Two-electron density-matrix bounds for triplet FeSi at 3.1 Å, (10e, 9o)

The bond is stretched from 2.13 to 3.1 Å. H is the Coulomb Hamiltonian of 10 electrons in the 9 natural orbitals of a ³A₂ CASSCF/cc-pVDZ solution, with 15 inner orbitals (9 a₁, 3 b₁, 3 b₂) kept full. This finite model is defined by its integrals in double precision, and its lower bounds say nothing about the continuum.

Orbitals (C2v labels; main atomic weights):
1 (a₁): Si 3sσ
2 (a₁): σ; Fe 4s 67%, Si 3p 26%
3 (b₁), 4 (b₂): π; Fe 3d 54%, Si 3p 45%
5 (a₁): Fe 3dσ
6 (a₂): Fe 3dδ
7 (b₁), 8 (b₂): π*; Si 3p 52%, Fe 3d 46%
9 (a₁): σ*; Si 3p 54%, Fe 4s 18%, non-valence 27%

The determinant Φ with occupations |222211000⟩ and unpaired spins up lies at −1550.8082 hartree. E is H's lowest triplet eigenvalue, in millihartree (mEh) from there, and −E will be called the correlation energy. How closely does each positivity condition bound E, and what does it forbid?

Energy bounds are rounded outwards (lower ones down, upper ones up). The gaps and percentages that follow come from the printed numbers, and are rounded down where marked ≥.

⟨H⟩ is linear in the one- and two-electron density matrices (the moments), so its minimum under conditions that every state obeys is a lower bound, here certified in interval arithmetic. The minimizing moments are called the optimum. With annihilators a, occupations n = a†a and their total N, ⟨B†B⟩ ≥ 0 for any linear combination B of monomials aa (D), a†a† (Q) or a†a (G). For aaa (T1) or a†aa (T2), the three-electron terms cancel in ⟨B†B + BB†⟩ ≥ 0. T2′ is ⟨B†B + CC†⟩ ≥ 0, where C is of type a†aa and B adds single annihilators to it. The moments are averaged over the triplet (Ψ's below, too), and obey the sum rules ⟨S²⟩ = 2 and ⟨X(N − 10)⟩ = 0 for X = 1 or a†a. So the 10 electrons form 14 singlet and 31 triplet pairs, and the 8 holes 9 and 19. The 498 distinct moments fill blocks of these sizes.
operators | A₁ | A₂ | B₁ | B₂
D, Q, spin 0 | 17 | 8 | 10 | 10
D, Q, spin 1 | 8 | 8 | 10 | 10
G, spin 0 | 25 | 16 | 20 | 20
G, spin 1 | 25 | 16 | 20 | 20
T1, spin 1/2 | 64 | 56 | 60 | 60
T1, spin 3/2 | 16 | 24 | 22 | 22
T2, spin 1/2 | 196 | 169 | 182 | 182
T2, spin 3/2 | 80 | 80 | 82 | 82

H couples Φ by V = 400 mEh to a function with occupations |221111110⟩ that lies Δ = 538 above it, so those two alone reach about Δ/2 − √(V² + Δ²/4) = −213. Full CI (1,904 ³A₂ functions) gives a state Ψ with the leading weights |221111110⟩ 0.130, |222211000⟩ 0.118, |221211100⟩ 0.097, |222111010⟩ 0.097, |220211200⟩ 0.084, |222011020⟩ 0.084 and occupations 1.997, 1.743, 1.099, 1.099, 1.000, 1.000, 0.901, 0.901, 0.259. With such a weight, Φ may lie well above the Hartree–Fock determinant, which would make relative gaps look smaller. Ψ proves E ≤ −518.83 and is numerically exact, so a lower bound's gap to that is its own slack. Among cheaper upper bounds, CISD (146 functions) gives −390, CISDT (624 functions) gives −463 and CISDTQ (1,335 functions) gives −506.2, with excitations counted by orbital occupations.

In the ladder, Pauli caps each spin orbital at one electron. An eigenvalue is the least value of a condition's mean square over B with coefficients of norm 1, and the last column has those below −10⁻⁵ of the next two conditions, at each optimum.
conditions | E ≥ | gap | gap over −E | seconds | eigenvalues
D | −10020 | 9501.17 | 1831% | 0.1 | Q −4.0, G −20
D+Pauli | −8728 | 8209.17 | 1582% | 0.1 | Q −1.0, G −7.1
DQ | −4645 | 4126.17 | 795% | 0.2 | G −3.0, T1 −0.50
DG | −570.2 | 51.37 | 9.9% | 0.2 | Q −0.19, T1 −0.15
DQG | −532.95 | 14.12 | 2.7% | 0.3 | T1 −0.052, T2 −0.099
DQG+T1 | −527.20 | 8.37 | 1.6% | 0.8 | T2 −0.020, T2′ −0.041
DQG+T2 | −523.25 | 4.42 | 0.85% | 4.4 | T1 −0.0024, T2′ −0.010
DQG+T1+T2 | −522.86 | 4.03 | 0.78% | 5.2 | T2′ −0.0098
DQG+T1+T2′ | −521.59 | 2.76 | 0.53% | 5.4 | –

D alone lets orbital 5 [Fe 3dσ] hold 4.89 electrons, and Pauli closes 14% of the D gap.

The D+Pauli optimum violates Q, for example on orbital 8 [π*]. For B = a†₈↑a†₈↓, B†B = (1−n₈↑)(1−n₈↓) = 1 − n₈↑ − n₈↓ + n₈↑n₈↓ has the mean 0.361 in Ψ, but −0.984 in that optimum. In all, Q closes 50% of the D+Pauli gap. Imposing this inequality alone gains next to nothing.

The DQ optimum violates G, for example on orbitals 3, 4 [π] and 7, 8 [π*]. Take B₁ = a†₇↑a₄↓ and B₂ = a†₃↑a₈↓.
rounded mean of | Ψ | DQ
B₁†B₁ = n₄↓(1−n₇↑) = n₄↓ − n₄↓n₇↑ | 0.286 | −0.180
B₂†B₂ = (1−n₃↑)n₈↓ = n₈↓ − n₃↑n₈↓ | 0.186 | −0.180
B₁†B₂ = a†₄↓a₇↑a†₃↑a₈↓ = −a†₃↑a†₄↓a₈↓a₇↑ | 0.104 | 1.463
The last column's −0.180 for B₁ is already impossible, and the cross term makes it worse. For B = B₁ − B₂, ⟨B†B⟩ = −0.180 − 0.180 − 2×1.463 = −3.286, against 0.264 in Ψ. In all, G closes 99.7% of the DQ gap. Imposing this 2×2 block alone gives E ≥ −4636, or 0.2% of the gain from G. All of G on these 4 orbitals gives E ≥ −4623, or 0.5% of that gain.

The DG optimum violates Q, for example on orbitals 1 [Si 3sσ], 4 [π] and 8 [π*]. Take B₁ = a†₄↑a†₈↓ and B₂ = a†₁↑a†₁↓.
rounded mean of | Ψ | DG
B₁†B₁ = (1−n₄↑)(1−n₈↓) = 1 − n₄↑ − n₈↓ + n₄↑n₈↓ | 0.063 | 0.066
B₂†B₂ = (1−n₁↑)(1−n₁↓) = 1 − n₁↑ − n₁↓ + n₁↑n₁↓ | 0.001 | 0.041
B₁†B₂ = a₈↓a₄↑a†₁↑a†₁↓ = a†₁↑a†₁↓a₈↓a₄↑ | 0.000 | 0.098
In the last column the cross term's size exceeds the Cauchy–Schwarz limit √(0.066×0.041) = 0.052. For B = B₁ − B₂, ⟨B†B⟩ = 0.066 + 0.041 − 2×0.098 = −0.089, against 0.064 in Ψ. In all, Q closes 73% of the DG gap. Imposing this 2×2 block alone gains next to nothing. All of Q on these 3 orbitals gives E ≥ −564.9, or 14% of the gain from Q.

The DQG optimum violates T1, for example on orbitals 2 [σ] and 6 [Fe 3dδ]. For B = a₆↓a₆↑a₂↑ (braces are anticommutators), {B†, B} = n₂↑n₆↑n₆↓ + (1−n₂↑)(1−n₆↑)(1−n₆↓) = 1 − n₂↑ − n₆↑ − n₆↓ + n₂↑n₆↑ + n₂↑n₆↓ + n₆↑n₆↓ has the rounded mean 0.000 in Ψ, but −0.016 in that optimum. In all, T1 closes 41% of the DQG gap. Imposing this inequality alone gives E ≥ −532.84, or 1.9% of the gain from T1. All of T1 on these 2 orbitals gives E ≥ −532.84, or 1.9% of that gain.

The DQG optimum violates T2, for example on orbitals 6 [Fe 3dδ] and 9 [σ*]. For B = a†₉↓a₆↓a₆↑, {B†, B} = n₆↑n₆↓(1−n₉↓) + (1−n₆↑)(1−n₆↓)n₉↓ = n₉↓ + n₆↑n₆↓ − n₆↑n₉↓ − n₆↓n₉↓ has the rounded mean 0.000 in Ψ, but −0.016 in that optimum. In all, T2 closes 69% of the DQG gap. Imposing this inequality alone gives E ≥ −532.83, or 1.2% of the gain from T2. All of T2 on these 2 orbitals gives E ≥ −532.83, or 1.2% of that gain.

The DQG+T1 optimum violates T2, for example on orbitals 1 [Si 3sσ] and 6 [Fe 3dδ]. For B = a†₁↓a₆↓a₆↑, {B†, B} = (1−n₁↓)n₆↑n₆↓ + n₁↓(1−n₆↑)(1−n₆↓) = n₁↓ − n₁↓n₆↑ − n₁↓n₆↓ + n₆↑n₆↓ has the rounded mean 0.000 in Ψ, but −0.004 in that optimum. In all, T2 closes 52% of the DQG+T1 gap. Imposing this inequality alone gives E ≥ −527.18, or 0.5% of the gain from T2. All of T2 on these 2 orbitals gives E ≥ −527.18, or 0.5% of that gain.

T2′ closes 32% of the DQG+T1+T2 gap. Its eigenvalue −0.0098 at that optimum belongs to B = 0.56 a₉↑ − 0.49 a₂↑ + 0.26 n₉↓a₂↑ − 0.23 n₂↓a₉↑ − 0.18 a†₂↓a₉↓a₂↑ + …

The optima's moments, here and above, are uncertified. In this selection, n with no arrow counts both spins, and S is an orbital's spin.
rounded mean of | Ψ | DQG+T1+T2′ | DQG+T1 | DQG | DQ
n₁ | 1.997 | 1.994 | 1.987 | 1.984 | 1.030
n₂ | 1.743 | 1.725 | 1.728 | 1.714 | 1.682
n₃, n₄ | 1.099 | 1.122 | 1.144 | 1.164 | 1.000
n₅ | 1.000 | 1.030 | 1.028 | 1.039 | 1.023
n₆ | 1.000 | 1.003 | 1.006 | 1.003 | 1.000
n₇, n₈ | 0.901 | 0.864 | 0.835 | 0.823 | 1.000
n₉ | 0.259 | 0.276 | 0.291 | 0.284 | 1.264
a†₇↑a†₇↓a₃↓a₃↑ | −0.308 | −0.307 | −0.303 | −0.294 | 0.000
a†₉↑a†₉↓a₂↓a₂↑ | −0.243 | −0.245 | −0.268 | −0.310 | 0.000
a†₉↑a†₉↓a₁↓a₁↑ | −0.032 | −0.031 | −0.050 | −0.055 | 0.000
S₅·S₆ | 0.250 | 0.241 | 0.239 | 0.237 | 0.000
S₃·S₇ | 0.094 | 0.078 | 0.075 | 0.085 | 0.000

So −521.59 ≤ E ≤ −518.83. CISD provably holds at least 390/532.95 ≥ 73.1% of the correlation energy by DQG, and 390/521.59 ≥ 74.7% by DQG+T1+T2′.